Classical Heisenberg spins on the stretched diamond lattice, with J₁, J₂, J₃ and J₄

The infinite stretched diamond lattice has sites (0,0,0), (1,1,1), repeated with periods (2,2,0), (2,−2,0) and (2,0,2), with metric R² = x² + y² + 3z². Each site has a classical unit vector S in three dimensions, and H = Σ J Sᵢ·Sⱼ, counting each pair once, with couplings labelled by symmetry class.

class | R² | example | pairs per site
1 | 5 | (0,0,0) to (1,1,1) | 2
2 | 8 | (0,0,0) to (2,2,0) | 2
3 | 13 | (0,0,0) to (−3,1,1) | 4
4 | 16 | (0,0,0) to (2,0,2), Δz = ±2 | 4

Bound the ground-state energy per site, E₀, for (J₁, J₂, J₃, J₄) = (−20, 6, 7, −6), (3, 1, 1, −1), (−4, 1, 1, 2) and (−10, 4, −4, 1).

Decimal bounds are rounded outwards (lower ones down, upper ones up). The field that saturates the spins is rounded up, and gaps come from the printed bounds.

The Luttinger–Tisza method relaxes |S| = 1 on every site to ⟨|S|²⟩ = 1 on average. The energy is then a quadratic form in Fourier modes, so E₀ ≥ min λ(k), where λ is the lowest eigenvalue of Λ = ½ Σ J e^(ik·r), summed over the separations r from one sublattice to another. Here k·r = ux + vy + wz, and the sublattices are those of (0,0,0) and (1,1,1). The nonzero upper entries are
Λ₁₁ = Λ₂₂ = 2J₂ cos 2u cos 2v + 2J₄(cos 2u cos 2w + cos 2v cos 2w)
Λ₁₂ = 2J₁(cos u cos v cos w − i sin u sin v sin w) + 2J₃(cos 3u cos v cos w + i sin 3u sin v sin w + cos u cos 3v cos w + i sin u sin 3v sin w)

Symmetric points of the zone, with some exact eigenvalues, are:
k₁ = (0°, 0°, 0°): 2J₂ + 4J₄ − 2J₁ − 4J₃, 2J₁ + 2J₂ + 4J₃ + 4J₄
k₂ = (90°, 0°, 0°): −2J₂ (×2)
k₃ = (0°, 0°, 90°): 2J₂ − 4J₄ (×2)
k₄ = (90°, 0°, 45°): −2J₂ (×2)
k₅ = (45°, 45°, 45°): J₁ − 2J₃, 2J₃ − J₁

For (−20, 6, 7, −6), in terms of each class's mean C = ⟨Sᵢ·Sⱼ⟩, the energy per site is E = −40C₁ + 12C₂ + 28C₃ − 24C₄ ≥ −104. A squared sum of the spins a, b, c, … of a cluster is never negative, and averaging it over the cluster's symmetry images constrains these means. Brackets give the classes of its pairs. Elaborate squares can do better than simple ones, but are listed only where they match the best bound from λ.
On the tetrahedron a (0,0,0), b (−2,2,0), c (−2,0,2), d (0,2,2) [ab, cd in class 2; ac, ad, bc, bd in 4], ⟨|a + b − c − d|²⟩ = 4 + 4C₂ − 8C₄, so L₁ = 1 + C₂ − 2C₄ ≥ 0.
On the 5-site cluster a (0,0,0), b (2,2,0), c (1,1,1), d (2,0,2), e (0,2,2) [ac, bc, cd, ce in 1; ab, de in 2; ad, ae, bd, be in 4], ⟨|a + b − 2c + d + e|²⟩ = 8 − 16C₁ + 4C₂ + 8C₄, so L₂ = 2 − 4C₁ + C₂ + 2C₄ ≥ 0.
On a (0,0,0), b (−1,−1,1), c (1,1,1), d (2,0,2), e (0,2,2) [ab, ac, cd, ce in 1; bc, de in 2; bd, be in 3; ad, ae in 4], L₃ = ⟨|b + d + e − a − c|²⟩ = 5 − 4C₁ + 4C₃ − 4C₄ ≥ 0.
On the tetrahedron a (0,0,0), b (1,1,1), c (0,−2,2), d (−2,0,2) [ab in 1; cd in 2; bc, bd in 3; ac, ad in 4], ⟨|b + c + d − a|²⟩ = 4 − 2C₁ + 2C₂ + 4C₃ − 4C₄, so L₄ = 2 − C₁ + C₂ + 2C₃ − 2C₄ ≥ 0. So E + 130/3 = (7/3)L₁ + (13/3)L₂ + (13/3)L₃ + (16/3)L₄ ≥ 0.
In floating point, λ = −24, −12, 36, −12, −34 at the symmetric points. The least found is −40.8415, at k = (50.5°, 0°, 0°). A grid of N steps along each reciprocal period misses at most B(2π/N)²/8, where B sums bounds on Λ's second derivatives in those phases. With B = 261/2, the grids N = 8, 64, 8192 (refined only where needed, in interval arithmetic) have the least λ = −40.2843, −40.8411, −40.84147, and so prove E₀ ≥ −50.4, −41.00, −40.8415, in 0.7 s.
Coplanar spins at azimuth k·r + φ on the site at r (one φ for each sublattice), with k = (50.5°, 0°, 0°), φ = (0°, 0°), all at polar angle 90° (as whenever none is given), have C = (0.636078, −0.190809, −0.121369, 0.404596) and E ≤ −40.8414. So −40.8415 ≤ E₀ ≤ −40.8414. Relative to the size of the upper bound, the gaps were 155% (bonds), 6.1% (squares) and 0.00024% (Luttinger–Tisza, all from the grid and rounding). The lower bound used only ⟨|S|²⟩ = 1, so it holds for every mode. The uniform mode has eigenvalue −24, so at magnetization M, E ≥ −40.8415 + 16.8415M², and a field h ≥ 33.69, which adds −hM, saturates the spins.

For (3, 1, 1, −1), E = 6C₁ + 2C₂ + 4C₃ − 4C₄ ≥ −16. Better, E + 12 = 2L₁ + 6(1 + C₁) + 4(1 + C₃) ≥ 0.
Here λ = −12, −2, 6, −2, −1 at the symmetric points. The least found is −12, at k₁.
Collinear spins with k = (0°, 0°, 0°), φ = (0°, 180°) have C = (−1, 1, −1, 1) and E = −12. So E₀ = −12. The gaps were 33% (bonds) and 0 (squares).

For (−4, 1, 1, 2), E = −8C₁ + 2C₂ + 4C₃ + 8C₄ ≥ −22.
On (0,0,0), (−3,1,1), (0,2,2) [ab, bc in 3; ac in 4], L₅ = ⟨|a + b + c|²⟩ = 3 + 4C₃ + 2C₄ ≥ 0.
On the rectangle a (2,−2,0), b (0,0,0), c (3,−1,1), d (1,1,1) [ac, bd in 1; ab, cd in 2; ad, bc in 3], ⟨|b + c − a − d|²⟩ = 4 − 4C₁ − 4C₂ + 4C₃, so L₆ = 1 − C₁ − C₂ + C₃ ≥ 0.
On the sites of L₂, L₇ = ⟨|a + b − c + d + e|²⟩ = 5 − 8C₁ + 4C₂ + 8C₄ ≥ 0. So E + 15/2 = (2/3)L₅ + (4/3)L₆ + (5/6)L₇ ≥ 0.
Here λ = 6, −2, −6, −2, −6 at the symmetric points. The least found is −15/2, at k = (30°, 30°, 90°).
Coplanar spins with k = (60°, 60°, 0°), φ = (0°, 0°) have C = (1/4, 1/4, −1/2, −1/2) and E = −15/2. So E₀ = −15/2. The gaps were 193% (bonds) and 0 (squares).

For (−10, 4, −4, 1), E = −20C₁ + 8C₂ − 16C₃ + 4C₄ ≥ −48.
On (0,0,0), (1,1,1), (−2,0,2) [ab in 1; bc in 3; ac in 4], ⟨|a − 2b + c|²⟩ = 6 − 4C₁ − 4C₃ + 2C₄, so L₈ = 3 − 2C₁ − 2C₃ + C₄ ≥ 0.
On the tetrahedron a (0,0,0), b (2,2,0), c (3,−1,1), d (1,1,1) [ad, bd in 1; ab, cd in 2; ac, bc in 3], ⟨|c + d − a − b|²⟩ = 4 − 4C₁ + 4C₂ − 4C₃, so L₉ = 1 − C₁ + C₂ − C₃ ≥ 0. So E + 24 = 4L₈ + 8L₉ + 4(1 − C₁) ≥ 0.
Here λ = −24, −8, 4, −8, −2 at the symmetric points. The least found is −24, at k₁.
Collinear spins with k = (0°, 0°, 0°), φ = (0°, 0°) have C = (1, 1, 1, 1) and E = −24. So E₀ = −24. The gaps were 100% (bonds) and 0 (squares).